Density-matrix bounds for H₂CNSH as it twists about C–N, (8e, 7o)

The model geometry is planar Cs, with these bond lengths in Å: C–N 1.27; N–S 1.70; C–H1 1.10; C–H2 1.09; S–H3 1.34. Angles: S–N–C 118°, H1–C–N 125°, H2–C–N 117°, H3–S–N 95°. Dihedrals: S–N–C–H1 0°, H3–S–N–C 180°. From there the two halves turn rigidly about C–N, until the dihedral H1–C–N–S is θ = 0°, 20°, 40°, 55°, 70°, 80° and 90°. At each point H is the Coulomb Hamiltonian of 8 electrons in the 7 natural orbitals of a singlet CASSCF/cc-pVDZ solution, with 12 inner orbitals kept full. This finite model is defined by its integrals in double precision, and its lower bounds say nothing about the continuum.

Orbitals at 0° (main atomic weights):
1: on N; N 2s 63%, N 2p 22%
2: σ(C–N); N 2p 42%, C 2p 25%, S 3p 11%
3: σ(S–H3); S 3p 43%, H3 1s 36%
4: π(C–N); N 2p 53%, C 2p 46%
5: π*(C–N); C 2p 53%, N 2p 44%
6: σ*(S–H3); H3 1s 50%, S 3p 35%
7: σ*(C–N); C 2p 29%, N 2p 26%, C 2s 22%

E(θ) is H's lowest singlet eigenvalue, in millihartree (mEh) from −491.550 hartree. The correlation energy will mean its depth below the restricted Hartree–Fock solution of H that is reached from Φ, the closed-shell determinant of these orbitals with most weight in that state. How do the lower bounds hold up along this path, and do MP2 or coupled cluster fall below them?

Energy bounds are rounded outwards (lower ones down, upper ones up), and MP2, CCSD and CCSD(T) energies towards E. The bounds' gaps, and the percentages that follow, come from the printed numbers.

⟨H⟩ is linear in the one- and two-electron density matrices (the moments), so its minimum under conditions that every state obeys is a lower bound, here certified in interval arithmetic. The minimizing moments are called the optimum. With annihilators a, occupations n = a†a and their total N, ⟨B†B⟩ ≥ 0 for any linear combination B of monomials aa (D), a†a† (Q) or a†a (G). For aaa (T1) or a†aa (T2), the three-electron terms cancel in ⟨B†B + BB†⟩ ≥ 0. The moments are spin-invariant, and obey the sum rules ⟨X(N − 8)⟩ = ⟨XS_z⟩ = 0 for X = 1 or a†a.

Full CI gives the trial state Ψ, which is numerically exact, so the gaps below are the lower bounds' own slack.
θ | natural occupations | weight of Φ | correlation energy | E ≤
0° | 2.00 1.98 1.98 1.93 0.07 0.02 0.02 | 0.94 | 83.6 | −84.063
20° | 2.00 1.98 1.98 1.93 0.08 0.02 0.02 | 0.94 | 83.9 | −77.670
40° | 2.00 1.98 1.98 1.92 0.08 0.02 0.02 | 0.94 | 84.7 | −58.839
55° | 2.00 1.98 1.98 1.91 0.09 0.02 0.02 | 0.94 | 85.5 | −37.418
70° | 2.00 1.98 1.98 1.90 0.10 0.02 0.02 | 0.93 | 85.9 | −11.525
80° | 2.00 1.98 1.98 1.90 0.10 0.02 0.02 | 0.93 | 84.8 | 6.255
90° | 2.00 1.98 1.98 1.92 0.08 0.02 0.02 | 0.94 | 79.6 | 19.210

Lower bounds, with each gap as a share of the correlation energy:
θ | DQ | DQG | DQG+T1 | DQG+T1+T2
0° | −228.5 (173%) | −87.24 (3.8%) | −85.128 (1.3%) | −84.137 (0.089%)
20° | −221.7 (172%) | −80.88 (3.8%) | −78.745 (1.3%) | −77.744 (0.088%)
40° | −201.5 (168%) | −62.13 (3.9%) | −59.935 (1.3%) | −58.911 (0.085%)
55° | −177.9 (164%) | −40.79 (3.9%) | −38.526 (1.3%) | −37.486 (0.080%)
70° | −148.8 (160%) | −14.99 (4.0%) | −12.638 (1.3%) | −11.589 (0.075%)
80° | −128.4 (159%) | 2.78 (4.1%) | 5.143 (1.3%) | 6.192 (0.074%)
90° | −109.9 (162%) | 15.86 (4.2%) | 18.146 (1.3%) | 19.148 (0.078%)
mean seconds | 0.2 | 0.3 | 0.6 | 5.5

Next is the DQG optimum, uncertified. An eigenvalue is the least value of a condition's mean square over B with coefficients of norm 1 (– if above −10⁻⁵).
θ | DQG gap | largest difference from Ψ's occupations | T1 eigenvalue | T2 eigenvalue | gap closed by T1
0° | 3.177 | 0.0067 | −0.0026 | −0.0036 | 66%
20° | 3.21 | 0.0068 | −0.0027 | −0.0038 | 67%
40° | 3.291 | 0.0072 | −0.0028 | −0.0041 | 67%
55° | 3.372 | 0.0075 | −0.0029 | −0.0044 | 67%
70° | 3.465 | 0.0078 | −0.0030 | −0.0046 | 68%
80° | 3.475 | 0.0075 | −0.0030 | −0.0048 | 68%
90° | 3.35 | 0.0061 | −0.0031 | −0.0047 | 68%

At 0°, Ψ has the leading weights |2222000⟩ 0.943, |2220200⟩ 0.030, |2121101⟩ 0.0079 (digits are occupations of that point's natural orbitals, in order). The DQG optimum violates T1, for example on orbitals 2 [σ(C–N)], 3 [σ(S–H3)] and 6 [σ*(S–H3)]. For B = a₆↑a₃↑a₂↑ (braces are anticommutators), {B†, B} = n₂↑n₃↑n₆↑ + (1−n₂↑)(1−n₃↑)(1−n₆↑) = 1 − n₂↑ − n₃↑ − n₆↑ + n₂↑n₃↑ + n₂↑n₆↑ + n₃↑n₆↑ has the mean 0.0001 in Ψ, but −0.0008 in that optimum. Alone, this inequality gives E ≥ −87.09, closing 4.7% of the gap.

That optimum also violates T2, for example on orbitals 2 [σ(C–N)], 3 [σ(S–H3)], 6 [σ*(S–H3)] and 7 [σ*(C–N)]. Take B₁ = a†₇↑a₆↑a₂↑ and B₂ = a†₇↑a₆↑a₃↑.
rounded mean of | Ψ | DQG
{B₁†, B₁} = n₂↑n₆↑(1−n₇↑) + (1−n₂↑)(1−n₆↑)n₇↑ = n₇↑ + n₂↑n₆↑ − n₂↑n₇↑ − n₆↑n₇↑ | 0.0159 | 0.0134
{B₂†, B₂} = n₃↑n₆↑(1−n₇↑) + (1−n₃↑)(1−n₆↑)n₇↑ | 0.0037 | 0.0021
{B₁†, B₂} = [n₆↑(1−n₇↑) − (1−n₆↑)n₇↑]a†₂↑a₃↑ = (n₆↑ − n₇↑)a†₂↑a₃↑ | 0.0069 | 0.0065
In the last column the cross term's size exceeds the Cauchy–Schwarz limit √(0.0134×0.0021) = 0.0053. For B = B₁ − 2B₂, ⟨B†B + BB†⟩ = 0.0134 + 4×0.0021 − 4×0.0065 = −0.0042, against 0.0031 in Ψ. Alone, this 2×2 block gives E ≥ −87.11, closing 4.1% of the gap.

At 80°, where the DQG gap is largest in mEh, Ψ has the leading weights |2222000⟩ 0.932, |2220200⟩ 0.042, |2202020⟩ 0.0078. The DQG optimum violates T1, for example on orbitals 1 [σ(C–N, N–S)], 4 [π(C–N)] and 5 [π*(C–N)]. Take B₁ = a₄↑a₁↓a₁↑ and B₂ = a₅↓a₅↑a₄↑.
rounded mean of | Ψ | DQG
{B₁†, B₁} = n₁↑n₁↓n₄↑ + (1−n₁↑)(1−n₁↓)(1−n₄↑) = 1 − n₁↑ − n₁↓ − n₄↑ + n₁↑n₁↓ + n₁↑n₄↑ + n₁↓n₄↑ | 0.9508 | 0.9478
{B₂†, B₂} = n₄↑n₅↑n₅↓ + (1−n₄↑)(1−n₅↑)(1−n₅↓) | 0.0010 | −0.0001
{B₁†, B₂} = [n₄↑ + (1−n₄↑)]a†₁↑a†₁↓a₅↓a₅↑ = a†₁↑a†₁↓a₅↓a₅↑ | −0.0171 | −0.0224
The last column's −0.0001 for B₂ is already impossible, and the cross term makes it worse. For B = B₁ + 26B₂, ⟨B†B + BB†⟩ = 0.9478 − 676×0.0001 − 52×0.0224 = −0.2846, against 0.7376 in Ψ. Alone, this 2×2 block gives E ≥ 2.80, closing 0.6% of the gap.

That optimum also violates T2, for example on orbitals 2 [σ(C–N)], 4 [π(C–N)] and 5 [π*(C–N)]. Take B₁ = a†₂↓a₅↓a₄↑ and B₂ = a†₂↑a₅↑a₄↑.
rounded mean of | Ψ | DQG
{B₁†, B₁} = (1−n₂↓)n₄↑n₅↓ + n₂↓(1−n₄↑)(1−n₅↓) = n₂↓ − n₂↓n₄↑ − n₂↓n₅↓ + n₄↑n₅↓ | 0.00341 | 0.00181
{B₂†, B₂} = (1−n₂↑)n₄↑n₅↑ + n₂↑(1−n₄↑)(1−n₅↑) | 0.00156 | 0.00096
{B₁†, B₂} = −[n₄↑ + (1−n₄↑)]a†₂↑a†₅↓a₅↑a₂↓ = −a†₂↑a†₅↓a₅↑a₂↓ | −0.00125 | −0.00169
In the last column the cross term's size exceeds the Cauchy–Schwarz limit √(0.00181×0.00096) = 0.00132. For B = B₁ + B₂, ⟨B†B + BB†⟩ = 0.00181 + 0.00096 − 2×0.00169 = −0.00061, against 0.00247 in Ψ. Alone, this 2×2 block gains next to nothing.

At 90°, Ψ has the leading weights |2222000⟩ 0.941, |2220200⟩ 0.035, |2202020⟩ 0.0086. The DQG optimum violates T2, for example on orbitals 2 [σ(C–N)], 4 [π(C–N)], 5 [π*(C–N)] and 7 [σ*(C–N)]. Take B₁ = a†₂↓a₇↑a₄↑, B₂ = a†₇↓a₇↑a₅↑ and B₃ = a†₄↓a₇↑a₂↑.
rounded mean of | Ψ | DQG
{B₁†, B₁} = (1−n₂↓)n₄↑n₇↑ + n₂↓(1−n₄↑)(1−n₇↑) = n₂↓ − n₂↓n₄↑ − n₂↓n₇↑ + n₄↑n₇↑ | 0.0384 | 0.0400
{B₂†, B₂} = n₅↑n₇↑(1−n₇↓) + (1−n₅↑)(1−n₇↑)n₇↓ | 0.0031 | 0.0016
{B₃†, B₃} = n₂↑(1−n₄↓)n₇↑ + (1−n₂↑)n₄↓(1−n₇↑) | 0.0013 | 0.0009
{B₁†, B₂} = [n₇↑ + (1−n₇↑)]a†₄↑a†₇↓a₅↑a₂↓ = a†₄↑a†₇↓a₅↑a₂↓ | −0.0081 | −0.0085
{B₁†, B₃} = −[n₇↑ + (1−n₇↑)]a†₄↑a†₄↓a₂↓a₂↑ = −a†₄↑a†₄↓a₂↓a₂↑ | −0.0031 | −0.0019
{B₂†, B₃} = [n₇↑ + (1−n₇↑)]a†₄↓a†₅↑a₇↓a₂↑ = a†₄↓a†₅↑a₇↓a₂↑ | 0.0010 | 0.0013
For B = B₁ + 4B₂ − 2B₃, the last column gives ⟨B†B + BB†⟩ = 0.0400 + 16×0.0016 + 4×0.0009 − 8×0.0085 + 4×0.0019 − 16×0.0013 = −0.0120, against 0.0248 in Ψ. Alone, this 3×3 block, the better of two tried, gives E ≥ 15.92, closing 1.8% of the gap.

MP2, CCSD (iterated from the CISD amplitudes) and CCSD(T) are floating-point values for the same H, on the restricted Hartree–Fock solution that Φ relaxes to.
θ | HOMO–LUMO gap (hartree) | MP2 | CCSD | CCSD(T)
0° | 0.72 | −64.2 | −83.75 | −83.83
20° | 0.71 | −57.6 | −77.35 | −77.43
40° | 0.68 | −38.0 | −58.50 | −58.59
55° | 0.66 | −15.7 | −37.05 | −37.16
70° | 0.63 | 11.1 | −11.07 | −11.26
80° | 0.63 | 28.9 | 6.82 | 6.53
90° | 0.66 | 39.7 | 19.85 | 19.46
All the values shown lie above the upper bounds, and so above E.

One point's lower bound and another's upper bound enclose E(90°) − E(0°), which the trial energies put at 103.273.
conditions | at least | at most | width over that
DQG | 15.86 − (−84.063) = 99.923 | 19.210 − (−87.24) = 106.45 | 6.3%
DQG+T1 | 18.146 − (−84.063) = 102.209 | 19.210 − (−85.128) = 104.338 | 2.1%
DQG+T1+T2 | 19.148 − (−84.063) = 103.211 | 19.210 − (−84.137) = 103.347 | 0.13%
DQG proves that 0° is the lowest of these points in this orbital space, whereas DQ cannot rule out 20°, 40°, 55°, 70°, 80° or 90°.